Which orbitals give the best lower bound from a few operators: 5 electrons in 4 orbitals of CO⁻ at 1.29 Å

CO⁻, with its nuclei 1.29 Å apart along z. We keep 5 electrons in 4 localized ROHF/cc-pVTZ orbitals of the doublet, and freeze the other 10. Filled in the mean field: 1 = πx(C–O), 2 = πy(C–O). Half filled: 3 = πx*(C–O). Empty: 4 = πy*(C–O).

Let a_p and b_p remove an up and a down electron from orbital p, and E_pq = a_p†a_q + b_p†b_q. Then H = Σ h_pq E_pq + ½ Σ (pq|rs) (E_pq E_rs − δ_qr E_ps) is defined by these rounded integrals, with h_pq = h_qp and (pq|rs) = (qp|rs) = (rs|pq). Any others are set to zero. That can drop small repulsion integrals, apart from their mean field, which we add to h. With that and the rounding, this H is only a model of the active space. Energies are in millihartree.
h11 = −2385, h22 = −2331, h33 = −1498, h44 = −1657, h13 = 250, h24 = 301
(11|11) = 649, (11|22) = 572, (11|33) = 412, (11|44) = 444, (22|22) = 607, (22|33) = 391, (22|44) = 472, (33|33) = 468, (33|44) = 463, (44|44) = 559
(12|12) = 27, (13|13) = 89, (14|14) = 11, (23|23) = 9, (24|24) = 120, (34|34) = 21
(11|13) = −117, (11|24) = −113, (22|13) = −87, (22|24) = −115, (33|13) = 35, (33|24) = 32, (44|13) = 17, (44|24) = 33
(12|14) = −10, (12|23) = −7, (12|34) = 12, (13|24) = 84, (14|23) = 9, (14|34) = 4, (23|34) = 6

E₀ is the lowest energy of this finite-basis H for 5 electrons with total spin 1/2. ⟨H⟩ is linear in the moments γ_pq = ⟨E_pq⟩ and Γ(pq|rs) = ⟨E_pq E_rs⟩ − δ_qr γ_ps, the spin-free one- and two-electron reduced density matrices (RDMs). As H is real, we can take the state to be real, with γ_pq = γ_qp and Γ(pq|rs) = Γ(rs|pq) = Γ(qp|sr). Minimizing ⟨H⟩ over all values of the moments that meet a chosen set of necessary conditions is a semidefinite program, and gives a lower bound (the variational 2-RDM method, or bootstrap).

Our operators are the excitations E_pq, the triplet excitations M_pq = √6 b_p†a_q, the singlet pairs S_pq = b_q a_p + b_p a_q, the triplet pairs T_pq = √6 a_q a_p, the hole pairs S† and T†, and c_p = √2 a_p and c†. The square roots only clear fractions. Averaging a state over all directions of its spin leaves γ and Γ unchanged, so we always do so, for trial states too. Then γ and Γ determine the averages of our operators' products. Normal ordering gives
⟨E_pq†E_rs⟩ = δ_pr γ_qs + Γ(qp|rs)
⟨S_pq†S_rs⟩ = Γ(pr|qs) + Γ(ps|qr)

The N-representability conditions that we impose are:
- Sum rules, two for the number of electrons and one for the total spin: Σ γ_pp = 5, Σ_r Γ(pq|rr) = 4γ_pq and Σ Γ(pq|qp) = −4.
- Box bounds: 0 ≤ γ_pp ≤ 2, 0 ≤ Γ(pp|qq) ≤ 4, and any other γ is within ±1 and Γ within ±2.
- ⟨A†A⟩ ≥ 0 for each single operator A above.
- The square O†O has ⟨O†O⟩ ≥ 0 for every real combination O of the operators in a chosen basis, so that their moment matrix ⟨A†B⟩ is positive semidefinite. It has a block for each type of operator, and the constant 1 counts as type E. Complete blocks give the P (S, T), Q (S†, T†) and G (E, M) conditions.

This H is small enough to diagonalize, so we do that first. To make a trial state, we take the main kets of the exact lowest state, and optimize and round their amplitudes. This trial state, which we don't normalize, gives an upper bound. In its kets, pq creates the singlet pair a_p†b_q† + a_q†b_p†, pp creates a_p†b_p†, and a lone p creates a_p†.
ψ = 200|11 22 3⟩ − 26|11 44 3⟩ + 15|24 33 1⟩ + 13|11 24 3⟩ − 7|33 44 1⟩ + 6|11 34 2⟩ − 5|22 33 1⟩ − 3|12 33 4⟩
Its energy is U ≈ −5961.405, and its correlation energy, counted from its first ket, is 29. The orbitals hold 1.98, 1.95, 1.02 and 0.05 electrons. By the gap we mean U minus the lower bound, and by a gain or loss a rise or fall of the lower bound. We also solve with complete blocks beforehand, and use that bound and E₀ to judge our progress and decide when to stop.

We start with these operators in the basis:
Complete blocks: S†, T†
The bound is then −5996.1.

A complete block is the same condition in any orbitals, but a few operators are not, and nor are the box bounds. We add up to 10 operators in these orbitals, and then start again in atom-centred orbitals that span the same space. To set that budget, we made a first run in each set of orbitals, not shown here. Each could go past 10 operators while its gap was still large, but had to stop once it had 22 or more. They added 10 and 11 respectively. We took the smallest number, but at least 10. At each step we look for single operators or small groups that would rule out the current minimizer, and shortlist them, mainly by cheap estimates that use ψ. We try each candidate by solving again, and keep the one that raises the bound most per operator. Those that we show or work through are picked afterwards: the winner, and a sample that favours large gains and violations. Choices are made before rounding, and ties or very near ties are broken arbitrarily. Gains, losses and computed bounds follow from the rounded gaps, so a very small gain or loss shows as zero. Moments, matrix entries, weights and other diagnostics are each rounded from unrounded values, so they can disagree in the last digits, or show as zero when small. Numbers are computed in floating point unless they are called proved. Proved bounds are rounded outwards, and the windows between them come from the printed numbers, as do percentages. By the minimizer we mean the optimal moments, taken near their analytic centre if they aren't unique.

The dual solution is a certificate: it writes ⟨H⟩ as the bound plus nonnegative terms, such as weighted squares. A term's slack is its value in ψ, so the slacks add up to the gap and show where the bound, or ψ, falls short. In a tight certificate, an operator's square can therefore have a large weight only if the operator nearly annihilates ψ. A certificate's split into squares isn't unique, so squares that we quote in different places can come from different splits. If a square averages to −v at the minimizer, forcing it up to zero should raise the bound by about kv²/2, where k is its stiffness. A new operator often gains more than that, since it allows other squares too. One extra solve gives the stiffness of every square: 1/k = gᵀ(∇²Φ)⁻¹g, where g is the gradient of that average with respect to the independent moments, and Φ = −μ Σ log det is the interior-point solver's barrier, summed over the blocks and scalar inequalities, at the central path's point with μ = gap/200.

Step 1. The gap is 34.7. We try 21 candidates, and show 8.
Terms with most slack, taking at most one from each block: the square of S22† + 0.51 S24† + 0.41 S44† + 0.39 S33† + … with weight 46 has 13; the square of T23† − 0.89 T14† − 0.66 T12† − 0.21 T34† with weight 43 has 9.
(a) The minimizer has Γ(34|34) = −0.54 (0.00 in ψ; coefficient 21 in ⟨H⟩, counting every term with this moment), γ33 = 0.94, γ44 = 0.20 and Γ(34|43) = −0.09. For O = E34 + 0.5 E43,
⟨O†O⟩ = [γ44 + Γ(34|43)] + 0.25[γ33 + Γ(34|43)] + Γ(34|34) = 0.11 + 0.21 − 0.54 = −0.22, against 0.26 in ψ.
Adding E34 and E43 would give the enlarged matrix the lowest eigenvalue −0.18, whose eigenvector's square has stiffness 63, which suggests a gain of 1.0. They gain 1.4.
(b) The minimizer has Γ(24|44) = −0.093 (−0.02 in ψ; coefficient 66 in ⟨H⟩), Γ(22|44) = 0.24, Γ(24|42) = −0.09 and Γ(44|44) = 0.01. For O = S44 + 0.7 S24,
⟨O†O⟩ = 2Γ(44|44) + 0.49[Γ(22|44) + Γ(24|42)] + 2.8Γ(24|44) = 0.020 + 0.074 − 0.260 = −0.166, against 0.037 in ψ.
Adding S24 and S44 would give eigenvalue −0.10 and stiffness 55, so we expect 0.3. They gain 0.1.
(c) The minimizer has Γ(33|33) = 0.05. For O = S33 + S44,
⟨O†O⟩ = 2Γ(33|33) + 2Γ(44|44) + 4Γ(34|34) = 0.10 + 0.02 − 2.16 = −2.04, against 0.13 in ψ.
Adding S33 and S44 would give eigenvalue −1.0 and stiffness 17, so we expect 8.5. They gain 4.0.
Gains from other candidates: M12 and M14 → 0.2; M22 and M24 → 1.0; M22, M24 and M42 → 1.0; M24, M42 and M44 → 0.5; M34 and M43 → 2.8.
We keep S33 and S44. Since S44 takes an electron from the nearly empty πy*(C–O), it nearly annihilates ψ, and its square averages to only 0.070 there. The new certificate has S44 in the square of S44 + 0.63 S33, with weight 5.6, and its cross terms with S44 supply 14 of the coefficient 21 of Γ(34|34) in ⟨H⟩.

Step 2. The gap is 30.7. We try 22 candidates, and show 6.
add | lowest eigenvector of the enlarged matrix | eigenvalue −v | eigenvector's square in ψ | k | kv²/2 | gain
E13, E24, E42 | 0.8 E13 + 0.5 E24 + 0.3 E42 | −0.062 | 0.050 | 2800 | 5.4 | 6.2
E24, E31, E44 | 0.8 E24 + 0.5 E44 + 0.3 E31 | −0.063 | 0.061 | 510 | 1.0 | 1.2
M12, M32 | M12 + 0.1 M32 | −0.016 | 0.041 | 1200 | 0.2 | 0.3
M22, M24 | 0.9 M22 + 0.5 M24 | −0.078 | 0.025 | 390 | 1.2 | 1.7
M22, M44 | M22 + 0.3 M44 | −0.022 | 0.031 | 840 | 0.2 | 0.5
S22 | 0.9 S44 + 0.3 S33 + 0.2 S22 | −0.15 | 0.035 | 330 | 3.7 | 3.4
We keep S22, which takes a singlet pair from πy(C–O). To see why S44 and S22 go together, note that S44|11 44 3⟩ = S22|11 22 3⟩. These kets have amplitudes −26 and 200 in ψ, so they cancel in S44 + 0.13 S22. Its square averages to 0.0056 in ψ, against 0.070 for S44 alone. The new certificate has S22 in the square of S44 + 0.2 S22 + 0.15 S33, with weight 27, and its cross terms with S22 supply 22 of the coefficient 120 of Γ(24|24) in ⟨H⟩.

Step 3. The gap is 27.31. We try 22 candidates, and show 6.
add | eigenvector | −v | in ψ | k | kv²/2 | gain
E11, E24, E31 | 0.9 E24 + 0.3 E31 − 0.07 E11 | −0.045 | 0.073 | 1400 | 1.4 | 1.64
E13, E24, E31, E42 | 0.8 E24 + 0.5 E13 + 0.3 E31 + 0.2 E42 | −0.12 | 0.054 | 1500 | 11 | 11.76
E13, E24, E42 | 0.8 E13 + 0.6 E24 + 0.3 E42 | −0.057 | 0.047 | 2600 | 4.2 | 4.28
E24, E31, E42 | 0.9 E24 + 0.3 E31 + 0.2 E42 | −0.093 | 0.049 | 1600 | 6.9 | 6.92
M22, M24 | 0.9 M22 + 0.4 M24 | −0.027 | 0.027 | 480 | 0.17 | 0.12
S24 | 0.8 S44 + 0.6 S24 + 0.1 S22 + 0.09 S33 | −0.050 | 0.0091 | 90 | 0.11 | 0.13
We keep E13, E24, E31 and E42. Note that E24|11 44 3⟩ = E42|11 22 3⟩. These kets have amplitudes −26 and 200 in ψ, so they cancel in E24 + 0.13 E42. Its square averages to 0.039 in ψ, against 0.071 for E24 alone. The new certificate has E42 in the square of E24 + 0.75 E13 + 0.27 E42 + 0.26 E31, with weight 105, and its cross terms with E42 supply 57 of the coefficient 120 of Γ(24|24) in ⟨H⟩.

Step 4. The gap is 15.55. We try 17 candidates, and show 9.
(a) The minimizer has Γ(22|24) = 0.27 (0.09 in ψ; coefficient −230 in ⟨H⟩) and Γ(13|24) = −0.27 (−0.16 in ψ; coefficient 168 in ⟨H⟩). For A = E24, B = E31, C = E22 and D = E42,
⟨A†A⟩ = γ44 + Γ(24|42) = 0.130
⟨A†B⟩ = Γ(13|24) = −0.27, ⟨B†B⟩ = γ11 + Γ(13|31) = 1.02
⟨A†C⟩ = γ24 + Γ(22|24) = 0.50, ⟨B†C⟩ = Γ(13|22) = 0.25, ⟨C†C⟩ = γ22 + Γ(22|22) = 3.78
⟨A†D⟩ = Γ(24|24) = −0.32, ⟨B†D⟩ = Γ(13|42) = 0.04, ⟨C†D⟩ = Γ(22|24) = 0.27, ⟨D†D⟩ = γ22 + Γ(24|42) = 1.89
So O = A + 0.3B − 0.2C + 0.2D has ⟨O†O⟩ = −0.088, against 0.12 in ψ.
Adding E22 would give eigenvalue −0.11 and stiffness 1400, so we expect 8.5. It gains 5.84.
(b) The minimizer has Γ(24|24) = −0.3231 (−0.25 in ψ; coefficient 120 in ⟨H⟩), Γ(11|11) = 1.92, Γ(12|12) = 0.012, Γ(14|14) = −0.061, Γ(22|22) = 1.876 and Γ(44|44) = 0.05685. For O = S44 + 0.17 S22 + 0.03 S11,
⟨O†O⟩ = 2Γ(44|44) + 0.0578Γ(22|22) + 0.0018Γ(11|11) + 0.68Γ(24|24) + 0.12Γ(14|14) + 0.0204Γ(12|12) = 0.11370 + 0.10843 + 0.00346 − 0.21971 − 0.00732 + 0.00024 = −0.00120, against 0.016 in ψ.
Adding S11 would give eigenvalue −0.0038 and stiffness 6100, so we expect 0.04. It gains 0.09.
Gains from other candidates: the constant → 5.29; E11 → 5.57; E33 → 5.37; M13, M22 and M24 → 0.34; M22 and M42 → 0.16; M24 and M42 → 0.03; S14 and S34 → 0.10.
We keep E22, which counts the electrons in πy(C–O). The new certificate has E22 in the square of E24 + 0.68 E13 + 0.22 E42 − 0.05 E22 + …, with weight 119.

In tables, O combines the new operators, and perhaps some already in the basis, so that its square has a negative average at the minimizer.

Steps 5 and 6, showing only what we keep:
step | gap | add | O | ⟨O†O⟩ | in ψ | gain
5 | 9.71 | E44 | E24 + 0.7 E44 + 0.2 E42 | −0.11 | 0.084 | 2.72
6 | 6.99 | E33 | E24 + 0.4 E33 − 0.25 E22 + 0.2 E31 + 0.1 E42 | −0.015 | 0.0047 | 1.35

With 10 operators added, the bound is −5967.05 and the gap is 5.64.

The sum-of-squares certificate for the conditions that we chose, rounded to rational numbers and verified in exact arithmetic, proves E₀ ≥ −5967.05. These are some of its main squares:
weight | operator | slack
188 | E24 + 0.54 E13 + 0.2 E44 + 0.18 E42 + … | 0.6
168 | T12† − 0.3 T14† + 0.16 T23† + 0.07 T34† | 0.1
84 | S22† − 0.5 S24† + 0.12 S44† + … | 0.1
Since E24 puts an electron into the nearly full πy(C–O), it nearly annihilates ψ, and its square averages to only 0.071 there.

With the trial state, we have proved −5967.05 ≤ E₀ ≤ −5961.40, a window of 5.65, or 19% of ψ's correlation energy. Our earlier diagonalization gave E₀ ≈ −5961.64, so the lower bound is off by 5.41 and the upper by 0.24.

Now take atom-centred orbitals. In terms of the first set of orbitals χ, they are:
1 = px(C) ≈ 0.41χ1 + 0.91χ3
2 = px(O) ≈ 0.91χ1 − 0.41χ3
3 = py(C) ≈ 0.47χ2 + 0.88χ4
4 = py(O) ≈ 0.88χ2 − 0.47χ4
The integrals are rounded afresh, so E₀ may change a little:
h11 = −1460, h22 = −2423, h33 = −1556, h44 = −2433, h12 = −164, h34 = −108
(11|11) = 521, (11|22) = 328, (11|33) = 506, (11|44) = 323, (22|22) = 764, (22|33) = 347, (22|44) = 694, (33|33) = 615, (33|44) = 359, (44|44) = 777
(12|12) = 4, (13|13) = 28, (24|24) = 38, (34|34) = 7
(11|12) = 6, (11|34) = −9, (22|12) = 7, (22|34) = −14, (33|12) = 7, (33|34) = −11, (44|12) = 6, (44|34) = −16
(12|34) = 3, (13|24) = 4

As before, we first diagonalize H, solve with complete blocks, and make a trial state:
ψ = 100|22 44 1⟩ + 79|22 34 1⟩ − 62|11 44 2⟩ − 25|11 34 2⟩ + 25|22 33 1⟩ + 6|13 22 4⟩ − 5|11 33 2⟩
Its energy is U ≈ −5962.340, and its correlation energy, counted from the determinant of its most occupied natural orbitals, is 31. The orbitals hold 1.19, 1.81, 0.52 and 1.48 electrons.

With the same starting basis, the bound is −5997.3.

Step 1. The gap is 35.0. We try 22 candidates, and show 9.
Terms with most slack: the square of S34† + 0.99 S33† + 0.88 S44† + 0.54 S11† + … with weight 25 has 13; the square of T13† + 0.8 T14† + 0.65 T23† − 0.18 T24† with weight 50 has 10.
(a) The minimizer has Γ(22|33) = 1.21 (0.99 in ψ) and Γ(33|44) = 0.76 (0.47 in ψ). For A = E33, B = E43, C = E22 and D = E44,
⟨A†A⟩ = γ33 + Γ(33|33) = 0.65
⟨A†B⟩ = Γ(33|34) = 0.148, ⟨B†B⟩ = γ33 + Γ(34|43) = 1.08
⟨A†C⟩ = Γ(22|33) = 1.21, ⟨B†C⟩ = Γ(22|34) = 1.41, ⟨C†C⟩ = γ22 + Γ(22|22) = 3.14
⟨A†D⟩ = Γ(33|44) = 0.76, ⟨B†D⟩ = γ34 + Γ(34|44) = 1.41, ⟨C†D⟩ = Γ(22|44) = 2.38, ⟨D†D⟩ = γ44 + Γ(44|44) = 2.41
So O = A + 0.9B − 0.6C − 0.3D has ⟨O†O⟩ = −0.20, against 0.14 in ψ.
Adding E22, E33, E43 and E44 would give eigenvalue −0.10 and stiffness 1900, so we expect 10. They gain 9.8.
(b) The minimizer has Γ(13|13) = −0.30 (0.00 in ψ; coefficient 28 in ⟨H⟩), Γ(13|23) = 0.21 (0.00 in ψ; coefficient 0 in ⟨H⟩), Γ(11|11) = 0.47, Γ(11|12) = 0.36, Γ(11|22) = 1.83, Γ(12|21) = −0.83 and Γ(33|33) = 0. For O = S33 + 0.6 S11 − 0.5 S12,
⟨O†O⟩ = 2Γ(33|33) + 0.72Γ(11|11) + 0.25[Γ(11|22) + Γ(12|21)] + 2.4Γ(13|13) − 2Γ(13|23) − 1.2Γ(11|12) = 0.00 + 0.34 + 0.25 − 0.72 − 0.42 − 0.43 = −0.98, against 0.17 in ψ.
Adding S11, S12 and S33 would give eigenvalue −0.60 and stiffness 70, so we expect 13. They gain 5.2.
Gains from other candidates: M13, M14, M31 and M32 → 2.9; M23 and M31 → 0.2; M23 and M41 → 1.5; M33 and M43 → 0.5; S11, S12, S33 and S34 → 6.3; S11 and S33 → 2.3; S12 and S33 → 0.8.
We keep E22, E33, E43 and E44.

Step 2. The gap is 25.18. We try 22 candidates, and show 9.
Slack in each block or other part of the certificate, leaving out any that rounds to zero: single operators 0.2, E 3.5, S† 13.1, T† 8.4.
Terms with most slack: the square of S44† + 0.66 S11† + 0.33 S33† + 0.19 S22† + … with weight 24 has 10; the square of T13† − 0.73 T24† + 0.72 T14† + 0.71 T23† with weight 35 has 7; the square of E43 + 0.88 E33 − 0.5 E22 − 0.34 E44 with weight 62 has 3.5.
(a) The minimizer has Γ(13|13) = −0.36 (0.00 in ψ; coefficient 28 in ⟨H⟩), Γ(13|23) = 0.27 (0.00 in ψ; coefficient 0 in ⟨H⟩), Γ(11|11) = 0.34, Γ(11|12) = 0.32, Γ(11|22) = 1.74, Γ(12|21) = −0.72 and Γ(33|33) = 0.12. For O = S33 + 0.8 S11 − 0.6 S12,
⟨O†O⟩ = 2Γ(33|33) + 1.28Γ(11|11) + 0.36[Γ(11|22) + Γ(12|21)] + 3.2Γ(13|13) − 2.4Γ(13|23) − 1.92Γ(11|12) = 0.24 + 0.44 + 0.37 − 1.15 − 0.65 − 0.61 = −1.36, against 0.22 in ψ.
Adding S11, S12 and S33 would give eigenvalue −0.69 and stiffness 71, so we expect 17. They gain 5.36.
(b) The minimizer has Γ(22|44) = 2.47 (2.64 in ψ) and γ34 = 0.73 (0.82 in ψ; coefficient −216 in ⟨H⟩). For A = E44, B = E43, C = E22 and D = 1,
⟨A†A⟩ = γ44 + Γ(44|44) = 2.475
⟨A†B⟩ = γ34 + Γ(34|44) = 1.367, ⟨B†B⟩ = γ33 + Γ(34|43) = 0.979
⟨A†C⟩ = Γ(22|44) = 2.475, ⟨B†C⟩ = Γ(22|34) = 1.364, ⟨C†C⟩ = γ22 + Γ(22|22) = 3.221
⟨A†D⟩ = γ44 = 1.4843, ⟨B†D⟩ = γ34 = 0.7347, ⟨C†D⟩ = γ22 = 1.7385, ⟨D†D⟩ = 1
So O = A − 0.8B + 0.74C − 2.2D has ⟨O†O⟩ = −0.039, against 0.035 in ψ.
Adding the constant would give eigenvalue −0.017 and stiffness 15000, so we expect 2.2. It gains 2.08.
Gains from other candidates: E11 → 2.08; E13, E14 and E41 → 0.08; E21 → 0.17; M23, M24 and M41 → 1.88; M23 and M31 → 0.32; M23 and M41 → 1.40; S11, S33 and S34 → 3.60.
We keep the constant.

Step 3. The gap is 23.10. We try 20 candidates, and show 9.
add | eigenvector | −v | in ψ | k | kv²/2 | gain
E12 | 0.5 E22 − 0.4 E43 + 0.1 E12 − 0.6 + … | −0.0039 | 0.012 | 56000 | 0.43 | 1.34
E21 | 0.5 E22 − 0.5 E33 − 0.5 E21 − 0.4 E43 + … | −0.026 | 0.047 | 940 | 0.32 | 4.95
E34 | 0.8 E33 + 0.4 E43 − 0.3 E22 − 0.2 E34 + … | −0.028 | 0.047 | 500 | 0.20 | 3.46
M14, M23, M41 | 0.8 M23 − 0.6 M41 + 0.2 M14 | −0.32 | 0.27 | 94 | 4.8 | 2.54
M23, M24, M41 | 0.8 M23 − 0.6 M41 − 0.2 M24 | −0.32 | 0.27 | 88 | 4.5 | 2.52
M23, M31 | 0.9 M23 + 0.3 M31 | −0.088 | 0.34 | 200 | 0.77 | 0.59
M23, M41, M42 | 0.8 M23 − 0.6 M41 + 0.2 M42 | −0.30 | 0.32 | 78 | 3.5 | 2.08
S11, S12, S33 | 0.7 S33 + 0.6 S11 − 0.4 S12 | −0.80 | 0.12 | 110 | 35 | 7.91
S11, S33, S34 | 0.7 S33 + 0.6 S11 − 0.4 S34 | −0.73 | 0.26 | 53 | 14 | 7.61
We keep E21, which moves an electron from px(C) to px(O). The new certificate has E21 in the square of E22 + 0.97 E44 − 0.72 E21 − 2.05 + …, with weight 72.

Step 4. The gap is 18.15. We try 22 candidates, and show 11.
Terms with most slack: the square of S11† + 0.58 S44† + 0.48 S33† + 0.28 S22† + … with weight 12 has 8.4; the square of T24† − 0.7 T14† − 0.6 T13† − 0.17 T23† with weight 28 has 3.5; the square of E22 − 0.94 E43 + 0.91 E44 − 1.86 + … with weight 72 has 3.4.
(a) The minimizer has Γ(34|43) = 0.137 (0.47 in ψ; coefficient 7 in ⟨H⟩), γ33 = 0.7081 (0.52 in ψ), γ34 = 0.7182, γ44 = 1.53, Γ(33|33) = 0.0193, Γ(33|34) = 0.2564 and Γ(34|34) = 0.130. For O = E33 + 0.5 E43 − 0.25 E34 − 0.85,
⟨O†O⟩ = [γ33 + Γ(33|33)] + 0.25[γ33 + Γ(34|43)] + 0.0625[γ44 + Γ(34|43)] + 0.7225 + Γ(33|34) − 0.5[γ34 + Γ(33|34)] − 1.7γ33 − 0.25Γ(34|34) − 0.425γ34 = 1.7654 (diagonal) − 1.7724 (cross terms) = −0.0070, against 0.042 in ψ.
Adding E34 would give eigenvalue −0.020 and stiffness 2500, so we expect 0.50. It gains 3.19.
(b) The minimizer has Γ(13|13) = −0.29 (0.00 in ψ; coefficient 28 in ⟨H⟩), Γ(13|14) = 0.23 (0.00 in ψ; coefficient 0 in ⟨H⟩), Γ(11|11) = 0.19 and Γ(33|44) = 0.86. For O = S33 + 0.8 S11 − 0.5 S34,
⟨O†O⟩ = 2Γ(33|33) + 1.28Γ(11|11) + 0.25[Γ(33|44) + Γ(34|43)] + 3.2Γ(13|13) − 2Γ(33|34) − 1.6Γ(13|14) = 0.04 + 0.24 + 0.25 − 0.93 − 0.51 − 0.37 = −1.28, against 0.51 in ψ.
Adding S11, S33 and S34 would give eigenvalue −0.68 and stiffness 40, so we expect 9.2. They gain 6.74.
Gains from other candidates: E13, E31 and E32 → 0.27; M13 and M23 → 0.13; M14, M23 and M41 → 3.43; M23 and M31 → 1.48; M23 and M41 → 2.70; M33 and M43 → 0.01; S11, S12 and S33 → 6.84; S11 and S33 → 4.16; S33 and S34 → 0.38.
We keep E34, which moves an electron from py(O) to py(C). The operator E34 − 1.8 E33 takes an electron from the antibonding combination of py(O) and py(C), φ4 − 1.8φ3 (where φ_p is orbital p), which holds only 0.05 electrons. So its square averages to only 0.30 in ψ, against 1.9 for E34 alone. The new certificate has E34 in the square of E44 + 0.69 E22 + 0.22 E34 − 0.21 E33 − 2.13 + …, with weight 161, and its cross terms with E34 supply −167 of the coefficient −216 of γ34 in ⟨H⟩.

Step 5. The gap is 14.96. We try 18 candidates, and show 6.
Slack by part: single operators 0.2, E 0.9, S† 10.7, T† 3.2.
add | eigenvector | −v | in ψ | k | kv²/2 | gain
E13, E14, E31 | 0.8 E13 + 0.5 E31 − 0.3 E14 | −0.14 | 0.24 | 60 | 0.59 | 1.42
E13, E31 | 0.9 E13 + 0.5 E31 | −0.022 | 0.37 | 83 | 0.02 | 0.04
S11, S12, S33 | 0.7 S33 + 0.6 S11 − 0.4 S12 | −0.81 | 0.12 | 69 | 23 | 6.97
S11, S33 | 0.8 S33 + 0.6 S11 | −0.43 | 0.34 | 72 | 6.7 | 4.44
S11, S33, S34 | 0.7 S33 + 0.6 S11 − 0.4 S34 | −0.70 | 0.27 | 40 | 10 | 7.00
S12, S33 | 0.9 S33 − 0.4 S12 | −0.13 | 0.24 | 110 | 0.93 | 0.71
We keep S11, S33 and S34. Note that S33|22 33 1⟩ = S34|22 34 1⟩. These kets have amplitudes 25 and 79 in ψ, so they cancel in S33 − 0.32 S34. Its square averages to 0.0014 in ψ, against 0.10 for S33 alone. The new certificate has S34 in the square of S33 + 0.34 S11 − 0.31 S34, with weight 19.

With 10 operators added, the bound is −5970.30 and the gap is 7.96.

The sum-of-squares certificate for the conditions that we chose, rounded to rational numbers and verified in exact arithmetic, proves E₀ ≥ −5970.31. These are some of its main squares:
weight | operator | slack
223 | E44 + 0.64 E22 − 0.56 E43 − 2.12 + … | 0.7
82 | S44† + 0.51 S34† + 0.16 S33† − 0.03 S12† | 0.1
53 | T23† − 0.68 T14† + 0.1 T13† | 0.04
The operator E44 − 1.8 E43 takes an electron from the antibonding combination of py(O) and py(C), φ4 − 1.8φ3, which holds only 0.05 electrons. So its square averages to only 0.33 in ψ, against 2.5 for E44 alone.

With the trial state, we have proved −5970.31 ≤ E₀ ≤ −5962.34, a window of 7.97, or 26% of ψ's correlation energy. Our earlier diagonalization gave E₀ ≈ −5962.54, so the lower bound is off by 7.77 and the upper by 0.20.

Each set of orbitals has its own trial state, and complete blocks would leave them gaps of 1.747 and 1.719. So to compare them, we give how far each gap is above that:
operators added, at most | localized orbitals | atom-centred orbitals
0 | 33.0 | 33.3
2 | 29.0 | 33.3
4 | 25.56 | 23.46
6 | 25.56 | 16.43
8 | 7.96 | 13.24
10 | 3.89 | 6.24